Rotating before bounding: the XYZ model on an open chain of three sites

Each site has a spin ½ with Pauli matrices X, Y, Z, and a string is a product of these. Enclose the lowest eigenvalue E₀ of
  (a) H = −2X₁X₂ − 2X₂X₃ − Y₁Y₂ − Y₂Y₃ + Z₁Z₂ + Z₂Z₃
  (b) H = X₁X₂ + X₂X₃ + 2Y₁Y₂ + 2Y₂Y₃ + 4Z₁Z₂ + 4Z₂Z₃
  (c) H = −X₁X₂ − X₂X₃ − Y₁Y₂ − Y₂Y₃ + Z₁Z₂ + Z₂Z₃

Bounds, including intermediate ones, are rounded outwards (lower ones down, upper ones up). Percentages come from the rounded numbers as printed.

(a) A sum Σ aP of mutually anticommuting strings squares to Σ a², so it is at least −√(Σ a²). Splitting the terms into such groups,
  −2X₁X₂ + Z₂Z₃ ≥ −√(4 + 1) = −√5
  Z₁Z₂ − Y₂Y₃ ≥ −√(1 + 1) = −√2
  −Y₁Y₂ − 2X₂X₃ ≥ −√(1 + 4) = −√5
and E₀ ≥ −√2 − 2√5 ≥ −5.8864.

A unitary U = exp(iθG/2) keeps the spectrum but changes this bound, so G and θ can be chosen to improve it. A string P that anticommutes with G becomes U†PU = cP + i·sPG, where c = cos θ and s = sin θ. G = Y₁Z₂X₃ with c = 0.6, s = 0.8 sends
  −2X₂X₃ → −1.2X₂X₃ − 1.6Y₁Y₂, −Y₁Y₂ → −0.6Y₁Y₂ + 0.8X₂X₃, Z₁Z₂ → 0.6Z₁Z₂ + 0.8X₁X₃, Z₂Z₃ → 0.6Z₂Z₃ − 0.8Y₁Y₃
and gives H′ = −2X₁X₂ − 0.4X₂X₃ − 2.2Y₁Y₂ − Y₂Y₃ + 0.6Z₁Z₂ + 0.8X₁X₃ + 0.6Z₂Z₃ − 0.8Y₁Y₃.
G = X₁Y₂Z₃ with c = 0.6, s = −0.8 sends
  −2X₁X₂ → −1.2X₁X₂ − 1.6Z₂Z₃, −2.2Y₁Y₂ → −1.32Y₁Y₂ + 1.76Z₁Z₃, −Y₂Y₃ → −0.6Y₂Y₃ − 0.8X₁X₃, 0.8X₁X₃ → 0.48X₁X₃ − 0.64Y₂Y₃, 0.6Z₂Z₃ → 0.36Z₂Z₃ − 0.48X₁X₂
and gives H″ = −1.68X₁X₂ − 1.24Z₂Z₃ − 0.4X₂X₃ − 1.32Y₁Y₂ + 1.76Z₁Z₃ − 1.24Y₂Y₃ − 0.32X₁X₃ + 0.6Z₁Z₂ − 0.8Y₁Y₃.
G = Y₁Z₂X₃ with c = 0.96, s = 0.28 sends
  −1.24Z₂Z₃ → −1.1904Z₂Z₃ + 0.3472Y₁Y₃, −0.4X₂X₃ → −0.384X₂X₃ − 0.112Y₁Y₂, −1.32Y₁Y₂ → −1.2672Y₁Y₂ + 0.3696X₂X₃, −0.32X₁X₃ → −0.3072X₁X₃ + 0.0896Z₁Z₂, 0.6Z₁Z₂ → 0.576Z₁Z₂ + 0.168X₁X₃, −0.8Y₁Y₃ → −0.768Y₁Y₃ − 0.224Z₂Z₃
and gives H‴ = −1.68X₁X₂ − 1.4144Z₂Z₃ − 0.4208Y₁Y₃ − 0.0144X₂X₃ − 1.3792Y₁Y₂ + 1.76Z₁Z₃ − 1.24Y₂Y₃ − 0.1392X₁X₃ + 0.6656Z₁Z₂.

Grouping again,
  −1.68X₁X₂ + 1.76Z₁Z₃ − 1.24Y₂Y₃ ≥ −2.731
  0.6656Z₁Z₂ − 0.0144X₂X₃ − 0.4208Y₁Y₃ ≥ −0.788
  −1.3792Y₁Y₂ − 0.1392X₁X₃ − 1.4144Z₂Z₃ ≥ −1.981
so E₀ ≥ −5.5.

For an upper bound, use the original H and take the state (unnormalized, with Z = 1 on ↑):
  |↑↑↑⟩ + 4|↑↑↓⟩ + 7|↑↓↑⟩ + 4|↑↓↓⟩ + 4|↓↑↑⟩ + 7|↓↑↓⟩ + 4|↓↓↑⟩ + |↓↓↓⟩ on sites 1, 2 and 3, with ⟨X₁X₂⟩ = ⟨X₂X₃⟩ = 32/41, ⟨Y₁Y₂⟩ = ⟨Y₂Y₃⟩ = 24/41, ⟨Z₁Z₂⟩ = ⟨Z₂Z₃⟩ = −24/41
This gives ⟨H⟩ = −2·(32/41) − 2·(32/41) − 24/41 − 24/41 − 24/41 − 24/41 = −224/41 ≤ −5.4634.

Hence −5.5 ≤ E₀ ≤ −5.4634, a gap of 0.67% of the trial energy's depth below the spectrum's mean (at 0). Numerically (uncertified) E₀ ≈ −5.4641, so the lower bound has 98% of the slack.

(b) Grouping the terms,
  X₁X₂ + 4Z₂Z₃ ≥ −√(1 + 16) = −√17
  4Z₁Z₂ + 2Y₂Y₃ ≥ −√(16 + 4) = −2√5
  2Y₁Y₂ + X₂X₃ ≥ −√(4 + 1) = −√5
and E₀ ≥ −3√5 − √17 ≥ −10.8314.

G = Y₁X₂Z₃ with c = 0.6, s = −0.8 sends
  X₁X₂ → 0.6X₁X₂ + 0.8Z₁Z₃, X₂X₃ → 0.6X₂X₃ − 0.8Y₁Y₃, 2Y₁Y₂ → 1.2Y₁Y₂ − 1.6Z₂Z₃, 4Z₂Z₃ → 2.4Z₂Z₃ + 3.2Y₁Y₂
and gives H′ = 0.6X₁X₂ + 0.8Z₁Z₃ + 0.6X₂X₃ − 0.8Y₁Y₃ + 4.4Y₁Y₂ + 0.8Z₂Z₃ + 2Y₂Y₃ + 4Z₁Z₂.

Grouping again,
  0.6X₁X₂ + 0.8Z₂Z₃ − 0.8Y₁Y₃ ≥ −1.281
  4Z₁Z₂ + 2Y₂Y₃ ≥ −4.473
  4.4Y₁Y₂ + 0.6X₂X₃ + 0.8Z₁Z₃ ≥ −4.513
so E₀ ≥ −10.267.

For an upper bound, use the original H and take the state:
  |↑↓↓⟩ − 3|↓↑↓⟩ + |↓↓↑⟩ on sites 1, 2 and 3, with ⟨X₁X₂⟩ = ⟨Y₁Y₂⟩ = ⟨X₂X₃⟩ = ⟨Y₂Y₃⟩ = −6/11, ⟨Z₁Z₂⟩ = ⟨Z₂Z₃⟩ = −9/11
This gives ⟨H⟩ = −6/11 − 6/11 + 2·(−6/11) + 2·(−6/11) + 4·(−9/11) + 4·(−9/11) = −108/11 ≤ −9.8181.

Hence −10.267 ≤ E₀ ≤ −9.8181, a gap of 4.6% of the trial energy's depth below the spectrum's mean (at 0). Numerically E₀ ≈ −9.8487, so the lower bound has 93% of the slack.

(c) Grouping the terms,
  −X₁X₂ + Z₂Z₃ ≥ −√(1 + 1) = −√2
  Z₁Z₂ − Y₂Y₃ ≥ −√(1 + 1) = −√2
  −Y₁Y₂ − X₂X₃ ≥ −√(1 + 1) = −√2
and E₀ ≥ −3√2 ≥ −4.2427.

G = Y₁Z₂X₃ with c = 0.6, s = −0.8 sends
  −X₂X₃ → −0.6X₂X₃ + 0.8Y₁Y₂, −Y₁Y₂ → −0.6Y₁Y₂ − 0.8X₂X₃, Z₁Z₂ → 0.6Z₁Z₂ − 0.8X₁X₃, Z₂Z₃ → 0.6Z₂Z₃ + 0.8Y₁Y₃
and gives H′ = −X₁X₂ − 1.4X₂X₃ + 0.2Y₁Y₂ − Y₂Y₃ + 0.6Z₁Z₂ − 0.8X₁X₃ + 0.6Z₂Z₃ + 0.8Y₁Y₃.
G = Z₁X₂Y₃ with c = 0.6, s = 0.8 sends
  −X₁X₂ → −0.6X₁X₂ − 0.8Y₁Y₃, −1.4X₂X₃ → −0.84X₂X₃ + 1.12Z₁Z₃, −Y₂Y₃ → −0.6Y₂Y₃ − 0.8Z₁Z₂, 0.6Z₁Z₂ → 0.36Z₁Z₂ − 0.48Y₂Y₃, 0.8Y₁Y₃ → 0.48Y₁Y₃ − 0.64X₁X₂
and gives H″ = −1.24X₁X₂ − 0.32Y₁Y₃ − 0.84X₂X₃ + 1.12Z₁Z₃ + 0.2Y₁Y₂ − 1.08Y₂Y₃ − 0.44Z₁Z₂ − 0.8X₁X₃ + 0.6Z₂Z₃.

Grouping again,
  −1.24X₁X₂ + 1.12Z₁Z₃ − 1.08Y₂Y₃ ≥ −1.99
  −0.44Z₁Z₂ − 0.84X₂X₃ − 0.32Y₁Y₃ ≥ −1.001
  0.2Y₁Y₂ − 0.8X₁X₃ + 0.6Z₂Z₃ ≥ −1.02
so E₀ ≥ −4.011.

For an upper bound, use the original H and take the state:
  2|↑↑↓⟩ + 4|↑↓↑⟩ − |↑↓↓⟩ + 2|↓↑↑⟩ − 2|↓↑↓⟩ − |↓↓↑⟩ on sites 1, 2 and 3, with ⟨X₁X₂⟩ = ⟨Y₁Y₂⟩ = ⟨X₂X₃⟩ = ⟨Y₂Y₃⟩ = 2/3, ⟨Z₁Z₂⟩ = ⟨Z₂Z₃⟩ = −2/3
This gives ⟨H⟩ = −2/3 − 2/3 − 2/3 − 2/3 − 2/3 − 2/3 = −4.

Hence −4.011 ≤ E₀ ≤ −4, a gap of 0.28% of the trial energy's depth below the spectrum's mean (at 0). Numerically E₀ ≈ −4.0000, so the lower bound has all of the slack.